Josephson array at offset charge 1/4 on the Kekulé honeycomb lattice: moment bootstrap

On the infinite Kekulé honeycomb lattice (disjoint hexagons, joined by link bonds), each site has a phase θ and an integer charge n = −i∂/∂θ. A site has 2 hexagon bonds and 1 link bond. With ν = n − 1/4 and θ_ij = θ_i − θ_j,
H = ½ Σ ν_i² − 0.2 Σ_hexagon cos θ_ij − 0.05 Σ_link cos θ_ij.
Bound the ground-state energy per site, e.

Bounds and proved ranges are rounded outwards (lower ends down, upper ends up). Gaps come from the rounded bounds.

A first lower bound is an uncertainty relation. Let C + iS = 0.2 Σ_hexagon exp i(θ − θ_j) + 0.05 exp i(θ − θ_link) around a site, so that C² + S² ≤ 0.2025. For A = ν − i(3/4)S, A†A ≥ 0 reads ν² ≥ ¾C − (9/16)S². A site's energy is at least ½ν² − ½C ≥ (9/32)C² − (1/8)C − 729/12800, so e ≥ −0.071. Using instead ν² ≥ 1/16 and C ≤ 0.45 gives −0.19375.

Trial states give the upper bounds 0.0284 from a mean-field product with ⟨n⟩ = 0.07 and |⟨exp iθ⟩| = 0.38; 0.0179 from a product of clusters of 4 sites. A pair gas starts from n = 0 everywhere, with energy 0.03125. Exciting a bond to the normalized first-order correction to its two sites costs Δ = 1, with matrix element τ = 0.1√2 and 0.03536 on hexagon and link bonds. Let ψ be the square root of a distribution that excites disjoint bonds with weight y² each, y = 0.13 and 0.033. As ψ ≥ 0 and no off-diagonal element of H is positive, other hops can be dropped, and a bond that is excited with probability w adds at most w(Δ − 2τ/y). The monomer–dimer recursion gives w ≥ 0.01605 and 0.001019. With 1 and 1/2 bonds per site that adds at most −0.01945, so e ≤ 0.0118.

The bootstrap works with the moments of a large periodic lattice's ground state, which stays a ground state when averaged over the space group, complex conjugation and the global phase. Let 1 be a neighbour of site 0 across a hexagon bond and 2 be a neighbour across a link bond, with a prime for another such neighbour, and average over the choices. Products are Weyl-ordered. Then
e = ½⟨ν²⟩ − 0.2⟨cos(θ₀ − θ₁)⟩ − 0.025⟨cos(θ₀ − θ₂)⟩.
Minimizing this under constraints that the ground state obeys gives a lower bound. For any operators O, the matrix ⟨O†O′⟩ is positive (positivity), and ⟨[H, O]⟩ = 0 (stationarity). As no O can lower the energy, the matrix G(O, O′) = ½⟨O†[H, O′] + O′†[H, O]⟩ is positive too (stability). For example,
⟨[H, ν₀ exp i(θ₀ − θ₁)]⟩ = −0.1 − 0.1⟨cos(θ₁ − θ₁′)⟩ − 0.025⟨cos(θ₁ − θ₂)⟩ − ⟨ν₀ν₁ cos(θ₀ − θ₁)⟩ + ⟨ν₀² cos(θ₀ − θ₁)⟩ + 0.1⟨cos(2θ₀ − 2θ₁)⟩ + 0.1⟨cos(2θ₀ − θ₁ − θ₁′)⟩ + 0.025⟨cos(2θ₀ − θ₁ − θ₂)⟩ = 0
⟨[H, ν₀ exp i(θ₀ − θ₂)]⟩ = −0.025 − 0.2⟨cos(θ₁ − θ₂)⟩ − ⟨ν₀ν₂ cos(θ₀ − θ₂)⟩ + ⟨ν₀² cos(θ₀ − θ₂)⟩ + 0.025⟨cos(2θ₀ − 2θ₂)⟩ + 0.2⟨cos(2θ₀ − θ₁ − θ₂)⟩ = 0
G(exp(iθ), exp(iθ)) = 1/2 + ⟨ν⟩
G(exp(−iθ), exp(−iθ)) = 1/2 − ⟨ν⟩
G(exp i(θ₀ − θ₁), exp i(θ₀ − θ₁)) = 1

The first rung is positivity for the operators 1, ν₀, and ν_j and exp ±iθ_0j for the 3 neighbours j of site 0. Later rungs add stationarity and stability, which grow with the moments in use, and these groups of operators (not counting any that the first rung has):
phases (19 operators): exp iθ within three steps
far (51 operators): ν and exp iθ_ij on bonds with an end within two steps
two-step (18 operators): exp iθ_ik for two-step paths ijk that contain site 0
doubles (24 operators): exp 2iθ_ij on bonds at site 0, and exp ±i(θ_ji + θ_jk) for paths ijk that contain site 0
kicks (40 operators): exp iθ_i times 1, ν_i, ν_j or exp iθ_ij, and adjoints, on the same bonds
currents (12 operators): ν_i exp ±iθ_ij there
integers: ⟨O†N(N − 1)O′⟩ is positive for phase factors O, as N = n₀ or n₀ + n_j is a whole number
Each dual certificate is checked in interval arithmetic. Its residual is controlled by a priori bounds from ⟨ν²⟩ ≤ 0.52, which holds because e is at most the energy of n = 0.

Each row keeps the earlier constraints. Where there was a choice, the first column shows the gap that each candidate would leave, and the best was taken. Gaps to 0.0118 are relative to the best trial state's gain over the state n = 0, which is 1/32 − 0.0118 ≈ 0.0195.
gap if added | added | moments | largest matrix | e ≥ | gap | seconds (other candidates excluded)
– | first rung | 19 | 11 | −0.0551 | 343% | 0.02
phases 343%, far 317%, two-step 290%, doubles 249%, kicks 217%, currents 219%, integers 247%, stationarity 343%, stability 343% | kicks | 67 | 20 | −0.0305 | 217% | 0.04
phases 217%, far 216%, two-step 211%, doubles 217%, currents 217%, integers 82%, stationarity 212%, stability 217% | integers | 101 | 20 | −0.0042 | 82% | 0.07
phases 82%, far 82%, two-step 79%, doubles 82%, currents 77%, stationarity 76%, stability 82% | stationarity | 101 | 20 | −0.0031 | 76% | 0.06
phases 75%, far 73%, two-step 72%, doubles 76%, currents 67%, stability 76% | currents | 103 | 23 | −0.0013 | 67% | 0.08
phases 65%, far 54%, two-step 54%, doubles 59%, stability 67% | far | 315 | 74 | 0.0013 | 54% | 0.3
phases 53%, two-step 47%, doubles 46%, stability 54% | doubles | 584 | 98 | 0.0028 | 46% | 0.7
phases 46%, two-step 39%, stability 46% | two-step | 873 | 116 | 0.0041 | 39% | 1
phases 39%, stability 39% | phases | 915 | 116 | 0.0041 | 39% | 1
– | stability | 1037 | 116 | 0.0041 | 39% | 2
The last rung has 86 stationarity equations. Its gap is 181% without integers, 66% without currents, 50% without stationarity, 47% without doubles, 46% without two-step, 45% without far and still 39% without any one of phases, stability or kicks.

Some optimal moments of the first and last rungs follow. They are uncertified, and quantities at an optimum use their unrounded values. Extremizing a moment on the last rung, with the energy held below the best trial state's, proves a range for it. A dash marks a first-rung moment that isn't in e.
moment | first rung | last rung | proved range
⟨ν⟩ | – | −0.19 | −0.27 to −0.04
⟨ν²⟩ | 0.08 | 0.14 | 0.09 to 0.22
⟨cos(θ₀ − θ₁)⟩ | 0.42 | 0.30 | 0.16 to 0.43
⟨cos(θ₀ − θ₂)⟩ | 0.37 | 0.19 | −0.12 to 0.38
⟨ν₀ν₁⟩ | – | 0.01 | −0.08 to 0.05
⟨cos(2θ₀ − 2θ₁)⟩ | – | 0.011 | −0.024 to 0.061
The bounds leave open whether the mean charge ⟨n⟩ = ⟨ν⟩ + 1/4 is exactly 0. In all, 0.0041 ≤ e ≤ 0.0118.

With kicks, integers, stationarity, currents and far added, at other Josephson couplings:
factor | e ≥ | trial state's e | ⟨ν⟩
1/4 | 0.029866 | 0.029967 | −0.2504 to −0.2492
1/2 | 0.02527 | 0.02618 | −0.254 to −0.238
2 | −0.099 | −0.062 | −0.31 to 0.24
4 | −0.365 | −0.316 | −0.32 to 0.31